Temple's bound by hand for the lowest Pᵉ level of charges −2, −3, +7 with masses 4, 1, ∞

Particles 1, 2 and 3 have charges −2, −3, +7 and masses 4, 1, ∞, and move in continuous space. With ħ = 1,
H = p₁²/8 + p₂²/2 − 14/r₁ − 21/r₂ + 6/r₁₂,
where r₁ and r₂ are measured from particle 3.
The Pᵉ sector has L = 1 and even parity. It has no s orbitals, so its continuum starts at E∞ = −98, the 2p energy of the pair (1, 3). Enclose its lowest level E₁ with a single exponential, relative to the binding energy B = E∞ − E₁.

Bounds are rounded outwards (lower ones down, upper ones up). Gaps and the final percentages come from the printed numbers.

The next level. Removing the positive term 6/r₁₂ lowers the first levels to −153.12… (2p2p), −122.5 (2p3p) and −111.78… (2p4p). On 2p2p and 2p3p, r₁₂ has the matrix D ≈ [0.2568, −0.08001; −0.08001, 0.6038], and by Cauchy–Schwarz 1/r₁₂ is at least the operator that is D⁻¹ on them and 0 elsewhere (Bazley's projection). Adding 6D⁻¹ to their energies gives [−128.75, 3.23; 3.23, −112.14], with eigenvalues −129.36 and −111.53. 2p4p and the higher states stay put, so, rounding down, E₂ ≥ −111.8. With no level in between, (H − E₁)(H + 111.8) ≥ 0, which is Temple's E₁ ≥ ⟨H⟩ − σ²/(−111.8 − ⟨H⟩) for a state with ⟨H⟩ < −111.8 and variance σ².

An uncorrelated function. Take φ = A exp(−28r₁ − 7.5r₂), with wⱼ = xⱼ + iyⱼ, A = w₁z₂ − z₁w₂ and θᵢ the angle at particle i:
Hφ/φ = −126.125 − 6/r₂ + 6/r₁₂.
Here ⟨1/r₂⟩ = 3.75 and ⟨1/r₁₂⟩ ≈ 3.53273, so ⟨H⟩ ≈ −126.1250 − 22.5000 + 21.1964 = −127.4286, which rounds up to −127.428. Also ⟨1/r₁₂²⟩ ≈ 16.0978, ⟨1/r₂²⟩ = 18.75 and ⟨1/(r₂r₁₂)⟩ ≈ 16.6975. The covariances of 1/r₂ and 1/r₁₂ are
[4.688, 3.450; 3.450, 3.618].
Weighted by the coefficients in Hφ/φ, the diagonal gives 168.8 + 130.2 and the cross terms −248.4, so σ² ≈ 50.6. Subtracting 50.6/15.628 gives −130.67 ≤ E₁ ≤ −127.428.

A correlated function. Take φ = A exp(−28r₁ − 9.5r₂ + 1.2r₁₂):
Hφ/φ = −144.025 − 2/r₂ + 3/r₁₂ + 8.4 cos θ₁ + 11.4 cos θ₂.
Here ⟨1/r₂⟩ ≈ 4.1916, ⟨1/r₁₂⟩ ≈ 3.8210, ⟨cos θ₁⟩ ≈ 0.31578 and ⟨cos θ₂⟩ ≈ 0.93073, so ⟨H⟩ ≈ −144.0250 − 8.3832 + 11.4630 + 2.6526 + 10.6103 = −127.6823, which rounds up to −127.682. The covariances of 1/r₂, 1/r₁₂, cos θ₁ and cos θ₂ are
[5.9922, 4.0012, 0.28580, −0.16975; 4.0012, 4.0606, −0.043182, −0.12727; 0.28580, −0.043182, 0.18045, −0.0090909; −0.16975, −0.12727, −0.0090909, 0.012764].
Weighted by the coefficients in Hφ/φ, the diagonal gives 23.97 + 36.55 + 12.73 + 1.66 and the cross terms −62.50, so σ² ≈ 12.41. Subtracting 12.41/15.882 gives −128.464 ≤ E₁ ≤ −127.682.

For scale, a separate calculation with 91 Hylleraas terms gives −127.79158 ≤ E₁ ≤ −127.79145, whose upper end gives B ≈ 29.8. These are several choices of exp(−αr₁ − βr₂ + γr₁₂), some tuned on a coarse grid:
choice | α, β, γ | E₁ ≤ | σ² | E₁ ≥ | gap/B
hydrogenic | 28, 10.5, 0 | −124.770 | 219 | −141.7 | 0.57
tuned for ⟨H⟩ at γ = 0 | 27.5, 8, 0 | −127.565 | 50.7 | −130.79 | 0.11
tuned for Temple at γ = 0 | 28, 7.5, 0 | −127.428 | 50.6 | −130.67 | 0.11
tuned for ⟨H⟩ | 28, 8.5, 0.6 | −127.695 | 22.26 | −129.096 | 0.047
tuned for Temple | 28, 9.5, 1.2 | −127.682 | 12.41 | −128.464 | 0.026
exact cusps | 28, 10.5, 2.4 | −127.345 | 49.85 | −130.56 | 0.11

One more term, ψ = (1 + t f) A exp(−28r₁ − 9.5r₂ + 1.2r₁₂), with t chosen for the lower bound:
f | t | E₁ ≤ | σ² | E₁ ≥ | gap/B
r₁₂² | −0.34 | −127.606 | 12.5 | −128.397 | 0.027
r₁r₂ cos θ₃ | 1.4 | −127.711 | 9.102 | −128.284 | 0.019
(r₁ − r₂)² | 0.32 | −127.7165 | 11.31 | −128.428 | 0.024
r₂² | 0.7 | −127.7231 | 11.161 | −128.425 | 0.024
The table leaves out f = r₁₂, r₁r₂, r₁, r₂ and (r₁₂ − r₂), each of which removes under 3% of the lower bound's error. For f = r₁r₂ cos θ₃, in Lehmann's form, E₁ ≥ −111.8 + ‖(H + 111.8)ψ‖²/⟨ψ|H + 111.8|ψ⟩ ≈ −111.8 − (264.65 − 4.0868t + 1.2741t²)/(15.882 + 0.0049657t − 0.014970t²), which at t = 1.4 is at least −128.284.

Measured from −127.79145, that function's upper bound is 0.27% of B higher and its lower bound 1.7% lower, against 85% without repulsion. Bazley's small matrix itself gives E₁ ≥ −129.4, which is 5.4% lower.